A moment bootstrap for the Hubbard model with exchange on the two-leg ladder at n = 1

Spin-½ electrons move on an infinite one-dimensional lattice with sites A and B in each cell. Each cell's bonds, with the far end's cell offset in brackets, are of two types:
  α (legs): A–A(1), B–B(1)
  β (rungs): A–B
Each site has three bonds.

  H = Σ_bonds [−t T_ij + J S_i·S_j] + Σ_sites (U/2) q_i²,

with T_ij = Σ_σ (c†_iσ c_jσ + h.c.), q_i = n_i − 1 and S_i the spin at i. Here t = 1, J = −0.4 and U = 2. There is n = 1 electron per site, and e is the ground-state energy per site. Which families of operators raise the lower bound on e most?

Bounds on e are rounded outwards (lower ones down, upper ones up). Gaps and percentages come from the rounded bounds.

For any operators O_a, the matrix ⟨O_a† O_b⟩ is positive semidefinite. The expectation values (moments) of a ground state averaged over the symmetries of H, particle–hole included, obey this. So the least energy of all symmetric moments that do, and that have the given density, is a lower bound, which a sum of squares certifies. Sites are named by position, so B1 is site B of cell 1. The equation of motion
  [c↑(A1), H] = −[c↑(A0) + c↑(B1) + c↑(A2)] + 2(n↓(A1) − ½) c↑(A1) − 0.2([S(A0) + S(B1) + S(A2)]·σ c(A1))↑
suggests which O to try, with σ the Pauli matrices.

Positive density matrices on single bonds, kept throughout, give e ≥ −2.2876. At that optimum the amplitudes g = ⟨c†_i↑ c_j↑⟩ around a site have Σg² = 3 × 0.498² ≈ 0.744, above Pauli's limit ⟨n↑⟩(1 − ⟨n↑⟩) = 0.500 × 0.500 ≈ 0.250. Operators are taken from windows: those of radius 0 to 4, counted in bonds, around the sites A0 A1 hold 2, 6, 10, 14 and 18 sites. Taking as O every c_i and c†_i in the largest window gives −1.1957. That optimum has Σg² = 2 × 0.275² + 0.179² ≈ 0.183. The site is empty, spin up, spin down or doubly occupied with probabilities 0.089, 0.411, 0.411 and 0.089, for which Cauchy–Schwarz allows 0.411(√0.089 + √0.089)² ≈ 0.146, so no state has these moments. Adding b_iσ = (2n_i,−σ − 1)c_iσ gives −1.0734. With windows of radius 0, 1, 2, 3 and 4 this bound is −2.2876, −1.2160, −1.0918, −1.0763 and −1.0734.

Upper bounds come from trial states. Uncorrelated sites, filled at random so as to minimize just the on-site terms, have energy 0. A Hartree–Fock state in a doubled cell (local spins up to 0.11, hardly any net spin) gives e ≤ −0.8847. Matrix-product states of bond dimension 16, 40 and 100 give e ≤ −0.8663, −0.9034 and −0.9187. A gap is the distance from a lower bound to −0.9187, relative to the energy 0.9187 gained over the uncorrelated sites.

Each round now tries every remaining family and keeps the best. One-site operators fill the window of radius 3, and the others that of radius 2, which has 12 bonds. Here a pair i, j is a bond; a triple i, j, k is any three connected sites; l is two bonds from i. Adjoints and all spin components are included. The 4-site ρ is the density matrix of the sites A0 B0 A1 B1. A ground state also has ⟨[H, O]⟩ = 0, which is tried for number-conserving O of low degree whose equation needs no new moments. Trials above a size limit were skipped. Each entry is the rise of the rounded lower bound, in percent of the distance 0.1547 from −1.0734 to the upper bound, and 0 stands for anything under 0.05.
family | new moments at first | round 1 | round 2 | round 3 | round 4 | round 5 | round 6
{n_i, n_i², S_i, c†_i c_j} | 107 | 26.2 | 0 | 0.1 | 0.1 | 0.1 | 0.1
{c_i c_i, c_i c_j} | 42 | 26.8 | 0 | 0 | 0 | 0 | 0
q_i c_j | 60 | 24.1 | 1.0 | 0.8 | 0.1 | 0.2 | 0.5
S_i c_j | 80 | 59.5 | kept | kept | kept | kept | kept
c†_i c_j c_j | 59 | 24.1 | 1.4 | 0.8 | 0.2 | 0.3 | kept
S_i S_j | 40 | 0 | 0 | 0 | 0 | 0 | 0
S_i b_j | 80 | 17.5 | 4.4 | 4.7 | kept | kept | kept
c†_i c_j c_k | 774 | 11.7 | 4.0 | 3.7 | not tried | not tried | not tried
c_i c_l | 46 | 0 | 0 | 0 | 0 | 0 | 0
S_i c_l | 130 | 9.6 | 6.4 | kept | kept | kept | kept
4-site ρ | 160 | 19.4 | 0.8 | 0.8 | 0.6 | kept | kept
⟨[H, O]⟩ = 0 | 0 | no equations | no equations | no equations | no equations | 0 | 0
Most of what {c_i c_i, c_i c_j} offered in round 1 is also supplied by S_i c_j. Most of what {n_i, n_i², S_i, c†_i c_j} offered in round 1 is also supplied by S_i c_j.

In the ladder each row adds to those above it. The last columns are some uncertified means at one optimum. Sums and limits use their unrounded values.
added | moments | largest matrix | seconds for this solve alone | lower bound | gap | q_i² | T_ij on α | S_i·S_j on α | T_ij on β | S_i·S_j on β | Σg² | its Cauchy–Schwarz limit
bonds only | 13 | 4 | <0.1 | −2.2876 | 149% | 0.454 | 1.992 | −0.409 | 1.992 | −0.409 | 0.744 | 0.248
c_i | 21 | 18 | <0.1 | −1.1957 | 30% | 0.178 | 1.098 | −0.217 | 0.715 | 0.026 | 0.183 | 0.146
b_i | 37 | 36 | <0.1 | −1.0734 | 17% | 0.293 | 1.005 | −0.039 | 0.728 | 0.064 | 0.159 | 0.207
S_i c_j | 117 | 60 | <0.1 | −0.9813 | 6.8% | 0.358 | 1.040 | −0.115 | 0.699 | −0.024 | 0.166 | 0.230
S_i c_l | 296 | 88 | 0.3 | −0.9714 | 5.7% | 0.367 | 1.049 | −0.121 | 0.688 | −0.029 | 0.167 | 0.232
S_i b_j | 496 | 112 | 0.7 | −0.9642 | 5.0% | 0.379 | 1.051 | −0.122 | 0.694 | −0.029 | 0.168 | 0.235
4-site ρ | 632 | 112 | 0.8 | −0.9633 | 4.9% | 0.380 | 1.059 | −0.129 | 0.683 | −0.030 | 0.169 | 0.236
c†_i c_j c_j | 770 | 136 | 1 | −0.9629 | 4.8% | 0.380 | 1.060 | −0.130 | 0.683 | −0.031 | 0.169 | 0.236
q_i c_j | 932 | 160 | 1 | −0.9622 | 4.7% | 0.381 | 1.059 | −0.131 | 0.684 | −0.031 | 0.170 | 0.236
A spin with three neighbours has Σ_j S_i·S_j ≥ −1.25. In the row 'bonds only', a site holds a spin with probability 0.546, which allows −0.683, yet the sum is −1.228. The later rows respect this to 0.01.

From the bound −0.9622 after round 6, leaving out c_i costs 0.1341; b_i costs 0.0674; S_i c_j costs 0.0310; S_i c_l costs 0.0084; S_i b_j costs 0.0022; c†_i c_j c_j costs 0.0008; 4-site ρ costs 0.0008; q_i c_j costs 0.0007.

The gap 0.0435 of the best bound splits among the terms of H by the difference of their uncertified means:
term | coefficient per site | mean in the bound | in the best trial state | part of the gap
q_i² | 1 | 0.3806 | 0.3958 | 0.015
T_ij on α bonds | −1 | 1.0595 | 1.0337 | 0.026
S_i·S_j on α bonds | −0.4 | −0.1306 | −0.1383 | 0.003
T_ij on β bonds | −0.5 | 0.6836 | 0.6920 | −0.004
S_i·S_j on β bonds | −0.2 | −0.0311 | −0.0490 | 0.004

Result: −0.9622 ≤ e ≤ −0.9187, a gap of 4.7%. The best mean-field energy found, −0.8847, is too high by 0.0340 to 0.0775.